How many bosons? The ground state of the Bose–Hubbard model on a square

The bonds ⟨ij⟩ are 1–2, 1–4, 2–3, 3–4. Any number N of bosons have H = −Σ t(bᵢ†bⱼ + bⱼ†bᵢ) + Σ U nᵢ(nᵢ − 1)/2 − μN. Enclose the lowest eigenvalue E₀ for
  t = 1; U = 6; μ = 0

Bounds are rounded outwards (lower ones down, upper ones up). Percentages come from the rounded numbers as printed.

For positive ψ and no positive off-diagonal element, the least ratio Hψ/ψ is a lower bound (Barta). For one boson, the hopping maps (1, 1, 1, 1) to (−2, −2, −2, −2), so it gives each boson at least −2. The energy is thus at least −2N plus 6 times the number of pairs that share a site when the bosons are spread evenly. For N = 0, 1, 2, … that is 0, −2, −4, −6, −8, −4, 0, 4, and this convex bound rises from there. Within each sector below, H is written without −μN, and E(N) is its lowest level.

Take N = 4. Use the symmetric wavefunction ψ of the N positions, labelled by the sites' occupations. A hop from a site with n bosons then carries a factor n. No off-diagonal element is positive, so by Perron–Frobenius some ground state is nonnegative and has every symmetry. Up to the site permutations (1 2 3 4) and (1 3), the amplitudes (with their weights) are ψ₁ on 4000 (4), ψ₂ on 3100 (32), ψ₃ on 3010 (16), ψ₄ on 2200 (24), ψ₅ on 2110 (96), ψ₆ on 2101 (48), ψ₇ on 2020 (12), ψ₈ on 1111 (24). The weight w counts the configurations that share an amplitude, times N!/Π nᵢ!. H is symmetric for the squared norm Σ wψ², and ⟨H⟩ = Σ wψ(Hψ)/Σ wψ². On the amplitudes, H acts as
  (Hψ)₁ = 36ψ₁ − 8ψ₂
  (Hψ)₂ = −ψ₁ + 18ψ₂ − ψ₃ − 3ψ₄ − 3ψ₆
  (Hψ)₃ = −2ψ₂ + 18ψ₃ − 6ψ₅
  (Hψ)₄ = −4ψ₂ + 12ψ₄ − 4ψ₅
  (Hψ)₅ = −ψ₃ − ψ₄ + 6ψ₅ − 3ψ₆ − ψ₇ − 2ψ₈
  (Hψ)₆ = −2ψ₂ − 6ψ₅ + 6ψ₆
  (Hψ)₇ = −8ψ₅ + 12ψ₇
  (Hψ)₈ = −8ψ₅
ψ = (1, 2, 4, 4, 11, 8, 6, 30) gives Hψ = (20, −5, 2, −4, −32, −22, −16, −88), with ratios of about 20, −2.5, 0.5, −1, −2.91, −2.75, −2.67, −2.93. The least gives E(4) ≥ −44/15 ≥ −2.9334, and ⟨H⟩ = (80 − 320 + 128 − 384 − 33792 − 8448 − 1152 − 63360)/(4 + 128 + 256 + 384 + 11616 + 3072 + 432 + 21600) ≤ −2.8605. With μ that is [−2.9334, −2.8605].

Take N = 3. The amplitudes (with their weights) are ψ₁ on 3000 (4), ψ₂ on 2100 (24), ψ₃ on 2010 (12), ψ₄ on 1110 (24). Now
  (Hψ)₁ = 18ψ₁ − 6ψ₂
  (Hψ)₂ = −ψ₁ + 4ψ₂ − ψ₃ − 2ψ₄
  (Hψ)₃ = −2ψ₂ + 6ψ₃ − 4ψ₄
  (Hψ)₄ = −2ψ₂ − 2ψ₃ − 2ψ₄
ψ = (4, 12, 17, 35) gives Hψ = (0, −43, −62, −128), with ratios of about 0, −3.58, −3.65, −3.66. The least gives E(3) ≥ −128/35 ≥ −3.6572, and ⟨H⟩ = (−12384 − 12648 − 107520)/(64 + 3456 + 3468 + 29400) ≤ −3.6427. With μ that is [−3.6572, −3.6427].

Take N = 2. The amplitudes (with their weights) are ψ₁ on 2000 (4), ψ₂ on 1100 (8), ψ₃ on 1010 (4). Now
  (Hψ)₁ = 6ψ₁ − 4ψ₂
  (Hψ)₂ = −2ψ₁ − 2ψ₃
  (Hψ)₃ = −4ψ₂
ψ = (10, 23, 28) gives Hψ = (−32, −76, −92), with ratios of about −3.2, −3.30, −3.29. The least gives E(2) ≥ −76/23 ≥ −3.3044, and ⟨H⟩ = (−1280 − 13984 − 10304)/(400 + 4232 + 3136) = −3196/971 ≤ −3.2914. With μ that is [−3.3044, −3.2914].

Take N = 5. The amplitudes (with their weights) are ψ₁ on 5000 (4), ψ₂ on 4100 (40), ψ₃ on 4010 (20), ψ₄ on 3200 (80), ψ₅ on 3110 (160), ψ₆ on 3101 (80), ψ₇ on 3020 (40), ψ₈ on 2210 (240), ψ₉ on 2120 (120), ψ₁₀ on 2111 (240). Now
  (Hψ)₁ = 60ψ₁ − 10ψ₂
  (Hψ)₂ = −ψ₁ + 36ψ₂ − ψ₃ − 4ψ₄ − 4ψ₆
  (Hψ)₃ = −2ψ₂ + 36ψ₃ − 8ψ₅
  (Hψ)₄ = −2ψ₂ + 21ψ₄ − 2ψ₅ − 3ψ₈
  (Hψ)₅ = −ψ₃ − ψ₄ + 18ψ₅ − ψ₆ − ψ₇ − 3ψ₈ − 3ψ₁₀
  (Hψ)₆ = −2ψ₂ − 2ψ₅ + 18ψ₆ − 6ψ₈
  (Hψ)₇ = −4ψ₅ + 24ψ₇ − 6ψ₉
  (Hψ)₈ = −ψ₄ − 2ψ₅ − 2ψ₆ + 11ψ₈ − 2ψ₉ − 2ψ₁₀
  (Hψ)₉ = −2ψ₇ − 4ψ₈ + 12ψ₉ − 4ψ₁₀
  (Hψ)₁₀ = −2ψ₅ − 2ψ₈ − 2ψ₉ + 2ψ₁₀
ψ = (1, 1, 2, 3, 8, 5, 6, 11, 15, 31) gives Hψ = (50, 1, 6, 12, 2, 6, 22, 0, 0, −6), with ratios of about 50, 1, 3, 4, 0.25, 1.2, 3.67, 0, 0, −0.19. The least gives E(5) ≥ −6/31 ≥ −0.1936, and ⟨H⟩ = (200 + 40 + 240 + 2880 + 2560 + 2400 + 5280 − 44640)/(4 + 40 + 80 + 720 + 10240 + 2000 + 1440 + 29040 + 27000 + 230640) ≤ −0.1030. With μ that is [−0.1936, −0.1030].

Every untreated N is above −3.6427 by the first list. Comparing the intervals, the ground state has N = 3.

Hence −3.6572 ≤ E₀ ≤ −3.6427, a gap of 0.40% of the trial energy's depth below the vacuum (at 0). Numerically (uncertified) E₀ ≈ −3.6440, so the lower bound has 91% of the slack.